Anisotropic Rabi model with a Kerr term: fifth level of a sector

A doublet (σz = ±1, σ₊ = σ₋† = |↑⟩⟨↓|) couples to an untruncated oscillator a. In units of a's quantum,
H = a†a + σz + 0.25a†²a² + 0.2(aσ₊ + a†σ₋) + (a†σ₊ + aσ₋).
Enclose the fifth-lowest eigenvalue E among the states that H connects to |0,↓⟩ (no quanta).

Bounds are rounded outwards (lower ones down, upper ones up). Gaps come from the printed numbers.

aσ₊ annihilates |0,↓⟩, and a†σ₊ and a†σ₋ alternately generate |0,↓⟩, |1,↑⟩, |2,↓⟩, |3,↑⟩, |4,↓⟩, …. In this chain d(n) = ⟨n|H|n⟩ and β(n) = ⟨n−1|H|n⟩², counting sites from 0.
|2j,↓⟩: d(2j) = 2j − 1 + 0.25(2j)(2j−1) = j² + 1.5j − 1, β(2j) = 0.04(2j).
|2j+1,↑⟩: d(2j+1) = (2j+1) + 1 + 0.25(2j+1)(2j) = j² + 2.5j + 2, β(2j+1) = 2j+1.
Thus d = −1, 2, 1.5, 5.5, 6, 11, 12.5, 18.5, … and β = 0, 1, 0.08, 3, 0.16, 5, 0.24, 7, ….

For any weight q > 0, a link can lower the energy by at most qψ(n)² + (β/q)ψ(n−1)², by a completed square. So H ≥ diag R, with R(n) = d(n) − q(n) − β(n+1)/q(n+1) and q(0) = 0. For the tail, q(2j) = 0.8(2j) and q(2j+1) = 0.8(2j+1) give
R(2j) = j² + 1.5j − 1 − 0.8(2j) − 1.25 = j² − 0.1j − 2.25,
R(2j+1) = j² + 2.5j + 2 − 0.8(2j+1) − 0.05 = j² + 0.9j + 1.15.
Beyond site 7, R(n) ≥ R(8) = 13.35 ≥ x = 6.254, so there the pivots of H − x, eliminated inwards by p(n) = d(n) − x − β(n+1)/p(n+1), are at least q(n). From q(8) = 6.4, rounding down:
p(7): 12.246 − 0.32/6.4 → 12.196
p(6): 6.246 − 7/12.196 → 5.672
p(5): 4.746 − 0.24/5.672 → 4.703
p(4): −0.254 − 5/4.703 → −1.318
p(3): −0.754 + 0.16/1.318 → −0.633
p(2): −4.754 + 3/0.633 → −0.015
p(1): −4.254 + 0.08/0.015 → 1.079
p(0): −7.254 − 1/1.079 → −8.181
With four negative pivots, Sylvester's law of inertia allows at most four levels below x, so E ≥ 6.254.

Cutting the chain after site 7 can only raise each level (Ritz). At x = 6.256, rounding up:
p(7): 12.244 → 12.244
p(6): 6.244 − 7/12.244 → 5.673
p(5): 4.744 − 0.24/5.673 → 4.702
p(4): −0.256 − 5/4.702 → −1.319
p(3): −0.756 + 0.16/1.319 → −0.634
p(2): −4.756 + 3/0.634 → −0.024
p(1): −4.256 + 0.08/0.024 → −0.922
p(0): −7.256 + 1/0.922 → −6.171
Five are negative, so E < 6.256.

Likewise, with more digits and enough sites to converge, for levels 1 to 6:
level | uncoupled | lower | upper
1 | −1 | −1.3057 | −1.3056
2 | 1.5 | 0.8097 | 0.8098
3 | 2 | 2.3433 | 2.3434
4 | 5.5 | 5.0355 | 5.0356
5 | 6 | 6.2549 | 6.2550
6 | 11 | 11.2145 | 11.2146
Levels 4 and 5 stay at least 1.21 apart.

Levels 4 to 6 have the mean spacing D ≈ 3.09. Each row is a separate certificate, whose pivots keep more digits than the worked ones.
last site kept | lower (pivots) | upper (chain cut there) | gap/D | time
4 | 6.24 | 6.46 | 0.071 | 4 ms
5 | 6.25477 | 6.25561 | 2.7e-4 | 3 ms
6 | 6.25480 | 6.25497 | 5.5e-5 | 3 ms
7 | 6.25490303 | 6.25490333 | 9.7e-8 | 3 ms
8 | 6.254903186 | 6.254903199 | 4.2e-9 | 3 ms

The uncertified eigenvector's largest weights are 80.2% on |3,↑⟩, 10.7% on |2,↓⟩ and 7.4% on |4,↓⟩, with ⟨a†a⟩ ≈ 3.00 and ⟨σz⟩ ≈ 0.638.